Choosing N-representability conditions beyond P, Q and G: the valence electrons of hydrogen sulfide with its S–H2 and S–H3 bonds stretched to 2.80 Å

Hydrogen sulfide (H₂S, SMILES S), with its S–H2 and S–H3 bonds stretched from 1.33 to 2.80 Å. We keep 8 electrons in 6 localized RHF/cc-pVDZ orbitals, and freeze the other 10. Filled in the mean field: 1 = s(S), 2 = p(S), 3 = σ(S–H2), 4 = σ(S–H3). Empty: 5 = σ*(S–H2), 6 = σ*(S–H3).

H = Σ h_pq E_pq + ½ Σ (pq|rs)(E_pq E_rs − δ_qr E_ps), where E_pq = a_p†a_q + b_p†b_q, and a and b annihilate up and down electrons. Our bounds are for this finite model, defined by these rounded integrals, with h_pq = h_qp, (pq|rs) = (qp|rs) = (rs|pq) and all others zero. Repulsion integrals under 3 were replaced by their mean field. All energies are in millihartree.
h11 = −3471, h22 = −2911, h33 = −2370, h44 = −2370, h55 = −2287, h66 = −2287, h13 = −62, h14 = −62, h15 = −44, h16 = −44, h34 = −5, h35 = −564, h46 = −564, h56 = −1
(11|11) = 533, (11|22) = 480, (11|33) = 325, (11|44) = 325, (11|55) = 326, (11|66) = 326, (22|22) = 478, (22|33) = 301, (22|44) = 301, (22|55) = 299, (22|66) = 299, (33|33) = 361, (33|44) = 229, (33|55) = 376, (33|66) = 226, (44|44) = 361, (44|55) = 226, (44|66) = 376, (55|55) = 413, (55|66) = 224, (66|66) = 413
(12|12) = 105, (13|13) = 47, (14|14) = 47, (15|15) = 51, (16|16) = 51, (23|23) = 13, (24|24) = 13, (25|25) = 13, (26|26) = 13, (34|34) = 7, (35|35) = 165, (36|36) = 7, (45|45) = 7, (46|46) = 165, (56|56) = 7
(11|13) = −9, (11|14) = −9, (11|15) = −9, (11|16) = −9, (11|35) = 142, (11|46) = 142, (22|15) = 3, (22|16) = 3, (22|35) = 117, (22|46) = 117, (33|13) = 23, (33|15) = 24, (33|35) = −25, (33|46) = 69, (44|14) = 23, (44|16) = 24, (44|35) = 69, (44|46) = −25, (55|13) = 14, (55|15) = 18, (55|35) = −56, (55|46) = 70, (66|14) = 14, (66|16) = 18, (66|35) = 70, (66|46) = −56
(12|23) = 3, (12|24) = 3, (12|25) = 4, (12|26) = 4, (13|15) = 49, (13|35) = −3, (14|16) = 49, (14|46) = −3, (15|35) = −7, (16|46) = −7, (23|25) = 13, (24|26) = 13, (34|36) = 7, (34|45) = 7, (34|56) = 6, (35|46) = 44, (36|45) = 6, (36|56) = 7, (45|56) = 7

How cheaply can we bound the energy E of the lowest singlet to within 0.15? The variational 2-RDM (two-electron reduced density matrix) lower bound, or bootstrap, is a semidefinite program. Its unknowns are the one- and two-body moments (expectation values), and it minimizes ⟨H⟩ under conditions that the true state meets. The moments that it finds, the minimizer, need not be those of any state. They can be taken real, and averaged over spin rotations and the changes of orbitals' signs that leave H unchanged. We start with the sum rules ⟨N⟩ = 8, ⟨E_pq N⟩ = 8⟨E_pq⟩ and ⟨S²⟩ = 0, and with ⟨O†O⟩ ≥ 0 for every O that removes two electrons (the P condition), adds two (Q) or moves one (G). At each step we try further conditions, going on to larger ones, up to a limit, if none gains much. We shortlist them by their results, and from that list keep the cheapest that meets the target, or else the cheapest that gains at least half as much as the best.

For orbital 1, say, α1 = a1†a1, β1 = b1†b1, α1′ = 1 − α1, n1 = E11, m1 = 2 − n1, S1 is its spin, and z1, s1 and d1 project on zero, single and double occupation. A configuration lists the number of electrons in each orbital. The upper bound comes from a trial state, here the lowest singlet eigenvector, at −13332.882. Its main configurations, with their weights rounded down, are 222200 50.1%, 220220 17.2%, 222002 17.2%, 221111 7.7%, 220022 6.0%, 221210 0.25%. Numbers are computed in floating point unless they are called proved. Proved bounds are rounded outwards. Unproved energies and gains can be off by 1 in their last digit, as we round them so that they add up. Working uses the printed numbers, an expectation value given without working uses the unrounded moments, and a 0 may be a small number rounded.

Step 1. P, Q and G give −13336.879, which leaves a gap of 3.997. We show a few of the moments, rounded, in units of 10⁻⁴. We mostly pick ones that differ a lot from the trial state's, or that a test below depends on.
moment | meaning | trial state | minimizer
m4 | holes in σ(S–H3) | 5540 | 5357
S3·S4 | spin correlation of σ(S–H2) and σ(S–H3) | −414 | −107
S3·S6 | spin correlation of σ(S–H2) and σ*(S–H3) | −365 | −45
S4·S5 | spin correlation of σ(S–H3) and σ*(S–H2) | −365 | −45
S5·S6 | spin correlation of σ*(S–H2) and σ*(S–H3) | −416 | −100
E53² | a pair from σ(S–H2) to σ*(S–H2) | −7985 | −8573
E64² | a pair from σ(S–H3) to σ*(S–H3) | −7985 | −8573
Against the trial state, the minimizer changes the terms of H that move no electrons by +18.54. Among the others, it saves most on moving a pair from σ(S–H2) to σ*(S–H2) (−9.70), then a pair from σ(S–H3) to σ*(S–H3) (−9.70).

To find the numbered tests, we scan thousands of simple inequalities at the minimizer, and pick a few that it breaks, favouring short ones with a large estimated gain. For contrast, we sometimes add one that it meets.

(1) The spin of p(S) can couple to σ*(S–H2) only while that holds one electron, and S2·S5 is −¾ in a singlet and ¼ in a triplet. So S2·S5 ≤ ¼ s5.
⟨¼ s5 − S2·S5⟩ = ¼(207) − (−1) ≈ 53, so it holds. The trial state gives 207.

Erdahl's T1 condition is ⟨O†O + OO†⟩ ≥ 0 for any sum O of products of three annihilators. The three-body terms cancel.
(2) This tests the amplitude for moving two electrons from σ(S–H3) and σ*(S–H2) to σ(S–H2) and σ*(S–H3) with the T1 operators u = a4b5a6, v = a3a6b6 and w = b4a5a6, writing (u,v) for ⟨u†v + vu†⟩.
(u,u) = ⟨α4β5α6 + α4′β5′α6′⟩ = ⟨α4′ − α4′β5 − α4′α6 + β5α6⟩ = 2679 − 808 − 2634 + 875 = 112
(v,v) = ⟨α3α6β6 + α3′α6′β6′⟩ = ⟨α3′ − α3′α6 − α3′β6 + α6β6⟩ = 2679 − 838 − 808 + 2615 = 3648
(w,w) = ⟨β4α5α6 + β4′α5′α6′⟩ = ⟨β4′ − β4′α5 − β4′α6 + α5α6⟩ = 2679 − 808 − 2632 + 808 = 47
(u,v) = ⟨−a3†b6†b5a4⟩ = 1259
(u,w) = ⟨−a4†b5†b4a5⟩ = −30
(v,w) = ⟨a3†b6†b4a5⟩ = −560
For O = 2u − v − w, (O,O) = 4(112) + 3648 + 47 − 4(1259) − 4(−30) + 2(−560) = −1893, which is impossible. The trial state gives 134.

T2 is like T1, but for products of a creator followed by two annihilators. T2′ extends T2 by letting each of its two squares add its own single annihilators, on any of the same orbitals, to O. Braces limit O to some orbitals. Three sets in braces give the orbitals for each of O's three factors. Doublet or quartet limits O to that spin. We can ask that a few orbitals have a positive reduced density matrix, with only the electron numbers and spins that the other orbitals can complete. Its higher moments are new unknowns, shared with any other condition on those orbitals.
A condition's cost is its number of Lagrange multipliers: one for an equation or inequality, and r(r + 1)/2 for each spin block with r rows, which makes 2034 for P, Q and G. Its least eigenvalue is that of its matrix at the current minimizer, in the moments' units, with a row for each distinct product of operators. Its gain is the rise in the bound when we add it and solve again. A density matrix has a row for each allowed state. Higher moments are chosen to make the least eigenvalue as large as possible, even where kept conditions share them.
To search for good orbitals for a type of condition, we estimate the gains of many choices, solve with up to three of the most promising, and list the best. Other candidates may just take the orbitals of a numbered test. In all we solve with 11 conditions, and list 5.
condition | cost | least eigenvalue | gain
T2′ on {1,2} | 81 | 0.91 | 0.000
density matrix of {3,5,6} | 91 | −5.2 | 0.320
T1 on {3,4,5,6} | 220 | −440 | 2.189
quartet T2 on {3,4,5,6} | 300 | −462 | 2.416
T1 on {3,5}{4,6}{1,3,4,5,6} | 336 | −450 | 2.268
We keep T1 on {3,4,5,6}, and the gap falls to 1.808.

Step 2.
moment | meaning | trial state | minimizer
m2 | holes in p(S) | 3 | 158
m3 | holes in σ(S–H2) | 5540 | 5399
S3·S6 | spin correlation of σ(S–H2) and σ*(S–H3) | −365 | −221
E53n5 | an electron from σ(S–H2) to σ*(S–H2), times electrons in σ*(S–H2) | 422 | 500
E53E64 | electrons from σ(S–H2) to σ*(S–H2) and from σ(S–H3) to σ*(S–H3) | −264 | −1018

(3) This tests the amplitude for moving a pair from p(S) to σ*(S–H2) with the T1 operators u = a3a5b5, v = a3b3a5 and w = a2b2a3.
(u,u) = ⟨α3α5β5 + α3′α5′β5′⟩ = ⟨α3′ − α3′α5 − α3′β5 + α5β5⟩ = 28
(v,v) = ⟨α3β3α5 + α3′β3′α5′⟩ = ⟨α5 + α3′β3′ − α3′α5 − β3′α5⟩ = 33
(w,w) = ⟨α2β2α3 + α2′β2′α3′⟩ = ⟨1 − α2′ − β2′ − α3′ + α2′β2′ + α2′α3′ + β2′α3′⟩ = 7236
(u,v) = ⟨b5†b3α3′ − b5†b3α5⟩ = −27
(u,w) = ⟨a5†b5†b2a2⟩ = −442
(v,w) = ⟨−a5†b3†b2a2⟩ = 25
For O = 20u + 11v + w, (O,O) = 400(28) + 121(33) + 7236 + 440(−27) + 40(−442) + 22(25) = −6581, which is impossible. The trial state gives 9326. Mixing in 6581/15907 ≈ 41% of the trial state would repair it, so alone it can close at most that much of the gap.

We solve with 21 conditions, and list 9.
condition | cost | least eigenvalue | gain
(3) alone | 1 | – | 0.028
T2′ on {1,2} | 81 | 7.8 | 0.000
density matrix of {4,5,6} | 91 | −3.2 | 0.207
(3) for every choice of orbitals | 120 | – | 0.053
quartet T2 on {3,4,5,6} | 300 | −51 | 0.237
T1 on {3,5}{1,4,6}{4,5,6} | 370 | −26 | 0.092
density matrix of {3,4,5,6} | 507 | −12 | 1.083
quartet T2 on {3,4,5,6}†{3,4,5}{1,4,5,6} | 666 | −55 | 0.341
T1 on {1,3,4,5,6} | 875 | −29 | 0.240
The last addition has cut the gain of quartet T2 on {3,4,5,6} from 2.416 to 0.237. We keep the density matrix of {3,4,5,6}, and the gap falls to 0.725.

Step 3. The unit is now 10⁻⁵.
moment | meaning | trial state | minimizer
m2 | holes in p(S) | 25 | 610
m4 | holes in σ(S–H3) | 55400 | 54960
m2n5 | holes in p(S) times electrons in σ*(S–H2) | 32 | 620
E64n6 | an electron from σ(S–H3) to σ*(S–H3), times electrons in σ*(S–H3) | 4223 | 4550
E53E64 | electrons from σ(S–H2) to σ*(S–H2) and from σ(S–H3) to σ*(S–H3) | −2639 | −4595

(4) This tests the amplitude for moving an electron from σ(S–H3) to σ*(S–H3) with the T1 operators u = a4a6b6, v = a4b4a6, w = a1b1a6 and x = a1a6b6.
(u,u) = ⟨α4α6β6 + α4′α6′β6′⟩ = ⟨α4′ − α4′α6 − α4′β6 + α6β6⟩ = 210
(v,v) = ⟨α4β4α6 + α4′β4′α6′⟩ = ⟨α6 + α4′β4′ − α4′α6 − β4′α6⟩ = 203
(w,w) = ⟨α1β1α6 + α1′β1′α6′⟩ = ⟨α6 + α1′β1′ − α1′α6 − β1′α6⟩ = 27361
(x,x) = ⟨α1α6β6 + α1′α6′β6′⟩ = ⟨α1′ − α1′α6 − α1′β6 + α6β6⟩ = 23486
(u,v) = ⟨b6†b4α4′ − b6†b4α6⟩ = −194
(u,w) = ⟨−a4†b6†b1a1⟩ = 103
(u,x) = ⟨−a4†a1 + a4†a1α6 + a4†a1β6⟩ = 1916
(v,w) = ⟨a4†b4†b1a1⟩ = 1055
(v,x) = ⟨−a1†b6†b4a4⟩ = −775
(w,x) = ⟨b6†b1α1′ − b6†b1α6⟩ = −203
For O = 20u + 15v − w − x, (O,O) = 400(210) + 225(203) + 27361 + 23486 + 600(−194) − 40(103) − 40(1916) − 30(1055) − 30(−775) + 2(−203) = −25444, which is impossible. The trial state gives 20001.

(5) X = n6 − m4, the electrons in σ(S–H3) and σ*(S–H3) less 2, takes integer values, so X² ≥ X.
⟨X⟩ = ⟨n6 − m4⟩ = 55764 − 54960 = 804
⟨X²⟩ = ⟨m4 + n6 + 2 z4 + 2 d6 − 2 m4n6⟩ = 54960 + 55764 + 2(23201) + 2(23611) − 2(101762) = 824
⟨½X(X − 1)⟩ = ½(824) − ½(804) = 10, so it holds. The trial state gives 34.

We solve with 11 conditions, and list 5.
condition | cost | least eigenvalue | gain
T1 on {1,4,6} | 37 | −74 | 0.125
density matrix of {1,4,6} | 91 | −7.7 | 0.219
quartet T2 on {1,3,4,5} | 300 | −32 | 0.027
quartet T2 on {3,4,5,6}†{3,4,5}{1,4,5,6} | 666 | −19 | 0.002
T1 on {1,3,4,5,6} | 875 | −81 | 0.228
We keep T1 on {1,4,6}, and the gap falls to 0.600.

Step 4.
moment | meaning | trial state | minimizer
m2 | holes in p(S) | 25 | 569
m3 | holes in σ(S–H2) | 55400 | 55073
m2n6 | holes in p(S) times electrons in σ*(S–H3) | 32 | 686
E53 | an electron from σ(S–H2) to σ*(S–H2) | −2684 | −2637
E53n5 | an electron from σ(S–H2) to σ*(S–H2), times electrons in σ*(S–H2) | 4223 | 4518
Against the trial state, the minimizer changes the terms of H that move no electrons by +0.43. Among the others, it saves most on moving an electron from σ(S–H2) to σ*(S–H2) (−0.83), then two electrons from σ(S–H2) and σ(S–H3) to σ*(S–H2) and σ*(S–H3) (−0.83), then an electron from σ(S–H3) to σ*(S–H3) (−0.68).

(6) This tests the amplitude for moving an electron from σ(S–H2) to σ*(S–H2) with the T1 operators u = a3a5b5, v = a3b3a5, w = a1a5b5 and x = a2b2a5.
(u,u) = ⟨α3α5β5 + α3′α5′β5′⟩ = ⟨α3′ − α3′α5 − α3′β5 + α5β5⟩ = 215
(v,v) = ⟨α3β3α5 + α3′β3′α5′⟩ = ⟨α5 + α3′β3′ − α3′α5 − β3′α5⟩ = 192
(w,w) = ⟨α1α5β5 + α1′α5′β5′⟩ = ⟨α1′ − α1′α5 − α1′β5 + α5β5⟩ = 23582
(x,x) = ⟨α2β2α5 + α2′β2′α5′⟩ = ⟨α5 + α2′β2′ − α2′α5 − β2′α5⟩ = 27794
(u,v) = ⟨b5†b3α3′ − b5†b3α5⟩ = −177
(u,w) = ⟨−a3†a1 + a3†a1α5 + a3†a1β5⟩ = 1943
(u,x) = ⟨−a3†b5†b2a2⟩ = 119
(v,w) = ⟨−a1†b5†b3a3⟩ = −807
(v,x) = ⟨a3†b3†b2a2⟩ = 1291
(w,x) = ⟨−a1†b5†b2a2⟩ = −45
For O = 20u + 16v − w − x, (O,O) = 400(215) + 256(192) + 23582 + 27794 + 640(−177) − 40(1943) − 40(119) − 32(−807) − 32(1291) + 2(−45) = −24810, which is impossible. The trial state gives 34863.

We solve with 10 conditions, and list 5.
condition | cost | least eigenvalue | gain
T1 on {1,2,3,5} | 220 | −116 | 0.168
quartet T2 on {1,3,4,5} | 300 | −30 | 0.023
density matrix of {1,3,4,5} | 507 | −2.8 | 0.240
density matrix of {1,2,3,5} | 507 | −4.5 | 0.279
T1 on {1,3,4,5,6} | 875 | −62 | 0.103
We keep T1 on {1,2,3,5}, and the gap falls to 0.432.

Step 5. The unit is now 10⁻⁴.
moment | meaning | trial state | minimizer
m2 | holes in p(S) | 3 | 50
m2n5 | holes in p(S) times electrons in σ*(S–H2) | 3 | 51
m2n6 | holes in p(S) times electrons in σ*(S–H3) | 3 | 57
E53 | an electron from σ(S–H2) to σ*(S–H2) | −268 | −259
E64 | an electron from σ(S–H3) to σ*(S–H3) | −268 | −263

We solve with 17 conditions, and list 8.
condition | cost | least eigenvalue | gain
quartet T2 on {1,2,3} | 45 | 12 | 0.000
density matrix of {2,4,6} | 91 | −0.66 | 0.051
T1 on {1,2,4,6} | 220 | −8.8 | 0.086
density matrix of {1,3,4,6} | 507 | −0.24 | 0.179
T1 on {1,2,3,4,6} | 875 | −9.5 | 0.101
T1 on {1,3,4,5,6} | 875 | −2.7 | 0.029
density matrices of {1,3,4,5} and {1,3,4,6} | 1014 | −0.26 | 0.322
quartet T2 on {1,3,4,5,6} | 1275 | −6.1 | 0.130
We keep the density matrices of {1,3,4,5} and {1,3,4,6}, and the gap falls to 0.110.

These five additions cost 1998, and meet the target. Leaving out each addition in turn would lose 0.000, 0.666, 0.000, 0.121 and 0.322. So T1 on {3,4,5,6}, the costliest that the target can spare, could now be dropped, which would save 220 and leave a gap of 0.110. For comparison, P, Q and G would leave 1.210 with all of T1 at a cost of 2695, or 0.260 with all of T2′ at a cost of 30201.

For the conditions that we kept, the Lagrange multipliers write H as a constant plus terms with nonnegative expectation values (a sum-of-squares certificate, too long to print). Rounding them and the trial state, checking in exact arithmetic and rounding the result outwards proves −13332.993 ≤ E ≤ −13332.882.
Evaluating the certificate in the trial state shows where the remaining gap is, rounded so as to add up: 0.020 in Q, 0.045 in G, 0.003 in the density matrix of {3,4,5,6}, 0.013 in T1 on {1,2,3,5} and 0.029 in the density matrices of {1,3,4,5} and {1,3,4,6}. The other conditions have under 0.001 each.